Ground-state bootstrap of a circuit of four Josephson junctions on three islands

Superconducting islands 1, 2 and 3 and the ground, 0, are joined by the junctions 1–2, 1–3, 2–0 and 2–3 (flux phase π/2). A junction of the default area, 1, has capacitance C and Josephson energy 15, in units of e²/2C. A further capacitance C joins each of 1–0, 2–0 and 3–0. H = 4nᵀc⁻¹n + V, where c is the capacitance matrix in units of C, nⱼ = −i ∂/∂φⱼ counts Cooper pairs, with no cut-off, and
  V = −15 cos φ₂ − 15 cos(φ₁ − φ₃) − 15 cos(φ₁ − φ₂) + 15 sin(φ₂ − φ₃).
Bound the ground energy E₀ on both sides.

Bounds, including derived ones, are rounded outwards (lower ones down, upper ones up). Gaps and growth factors come from the printed numbers.

Here c = [3, −1, −1; −1, 4, −1; −1, −1, 3], so the charging energy is (11n₁² + 8n₁n₂ + 10n₁n₃ + 8n₂² + 8n₂n₃ + 11n₃²)/6. For an angle θ, write i[H, θ] = 2κm with [θ, m] = i, and V′ = i[m, V]. The stationarity of m sin tθ is the recursion 2κt⟨m cos tθ m⟩ = ⟨V′ sin tθ⟩ − ½κt³⟨cos tθ⟩. For instance, at t = 1:
  θ = φ₁ − φ₃: κ = 2, m = 0.5n₁ − 0.5n₃, V′ = 15 sin(φ₁ − φ₃) + 7.5 sin(φ₁ − φ₂) + 7.5 cos(φ₂ − φ₃)
    ⟨m cos θ m⟩ = (30 − 4⟨cos(φ₁ − φ₃)⟩ + 15⟨sin(φ₁ − φ₂)⟩ + 15⟨cos(φ₂ − φ₃)⟩ − 30⟨cos(2φ₁ − 2φ₃)⟩ − 15⟨cos(2φ₁ − φ₂ − φ₃)⟩ + 15⟨sin(φ₁ + φ₂ − 2φ₃)⟩)/16
  θ = φ₁ − φ₂: κ = 11/6, m = (7n₁ − 4n₂ + n₃)/11, V′ = (−60 sin φ₂ + 90 sin(φ₁ − φ₃) + 165 sin(φ₁ − φ₂) − 75 cos(φ₂ − φ₃))/11
    ⟨m cos θ m⟩ = (990 + 360⟨cos φ₁⟩ − 450⟨sin(φ₁ − φ₃)⟩ − 121⟨cos(φ₁ − φ₂)⟩ + 540⟨cos(φ₂ − φ₃)⟩ − 360⟨cos(φ₁ − 2φ₂)⟩ − 540⟨cos(2φ₁ − φ₂ − φ₃)⟩ − 990⟨cos(2φ₁ − 2φ₂)⟩ − 450⟨sin(φ₁ − 2φ₂ + φ₃)⟩)/484

For a real periodic F, H is the local energy ε = (H exp F)/exp F plus a positive form in the operators ∂ⱼ − ∂ⱼF. Take
  F = 1.6 cos φ₂ + 1.5 cos(φ₁ − φ₃) + 1.5 cos(φ₁ − φ₂) − 1.5 sin(φ₂ − φ₃)
  ∂₁F = −1.5 sin(φ₁ − φ₃) − 1.5 sin(φ₁ − φ₂)
  ∂₂F = −1.6 sin φ₂ + 1.5 sin(φ₁ − φ₂) − 1.5 cos(φ₂ − φ₃)
  ∂₃F = 1.5 sin(φ₁ − φ₃) + 1.5 cos(φ₂ − φ₃)
  ε = (−9698 − 1920 cos φ₁ − 15440 cos φ₂ − 1920 sin φ₃ − 14400 cos(φ₁ − φ₃) + 2250 sin(φ₁ − φ₃) − 14700 cos(φ₁ − φ₂) − 2700 sin(φ₁ − φ₂) + 2048 cos 2φ₂ − 2700 cos(φ₂ − φ₃) + 14700 sin(φ₂ − φ₃) + 1920 cos(φ₁ − 2φ₂) − 1920 sin(2φ₂ − φ₃) + 2700 cos(2φ₁ − 2φ₃) + 2700 cos(2φ₁ − φ₂ − φ₃) + 2475 cos(2φ₁ − 2φ₂) − 2700 sin(φ₁ + φ₂ − 2φ₃) + 2250 sin(φ₁ − 2φ₂ + φ₃) − 2475 cos(2φ₂ − 2φ₃))/1200
A sum of squares proves ε ≥ −44.9, so E₀ ≥ −44.9.

At level L, an operator O combines products of up to L of V's exponentials, and of up to L − 1 with one nⱼ. Every state has ⟨O†O⟩ ≥ 0, and the ground state is stationary and has ⟨O†[H, O]⟩ ≥ 0 too. The least and greatest ⟨H⟩ that they allow bound E₀, by exactly checked semidefinite duals. The gap is from the lower bound to the best trial energy, relative to the zero-point energy, E₀ − min V ≈ 11.2.

L | operators | lower, from ⟨O†O⟩ alone | lower | upper | gap | seconds
1 | 12 | −43.32 | −43.28 | none | 0.043 | 0.1
2 | 62 | −42.8083 | −42.8026 | −41.99 | 9.8×10⁻⁵ | 41

Trial states give E₀ ≤ −39.58 (a product state) and E₀ ≤ −42.8015 (all |nⱼ| ≤ 9). With constraints left out at level 2:

restriction | lower | distance from the best trial energy grows by
⟨O†[H, O]⟩ ≥ 0 only at level 1, stationarity kept | −42.8078 | ×5.7
no new operator uses φ₁ − φ₂ | −42.8047 | ×2.9
no new operator uses φ₂ − φ₃ | −42.8047 | ×2.9

The constraints bound other means too. The last two columns are uncertified.

mean of | certified at level 2, with ⟨H⟩ ≤ the trial energy | an optimum of ⟨O†O⟩ ≥ 0 at level 1 | product state
cos(φ₁ − φ₂) | [0.77438, 0.77448] | 0.77 | 0.73
cos(φ₁ − φ₃) | [0.76654, 0.76664] | 0.77 | 0.70
cos φ₂ | [0.89905, 0.89923] | 0.90 | 0.93
sin(φ₂ − φ₃) | [−0.77448, −0.77438] | −0.77 | −0.73

With a flux phase of 0 on junction 2–3 instead, level 2 and a trial state put E₀ in [−48.1901, −48.1887], lower by at least 5.38. With a flux phase of π on junction 2–3 instead, level 2 and a trial state put E₀ in [−28.574, −28.510], higher by at least 14.2. The harmonic approximation min V + ½Σω, with min V ≈ −53.971 and ω ≈ 4.95, 8.83, 9.21, gives −42.476, which is provably too high.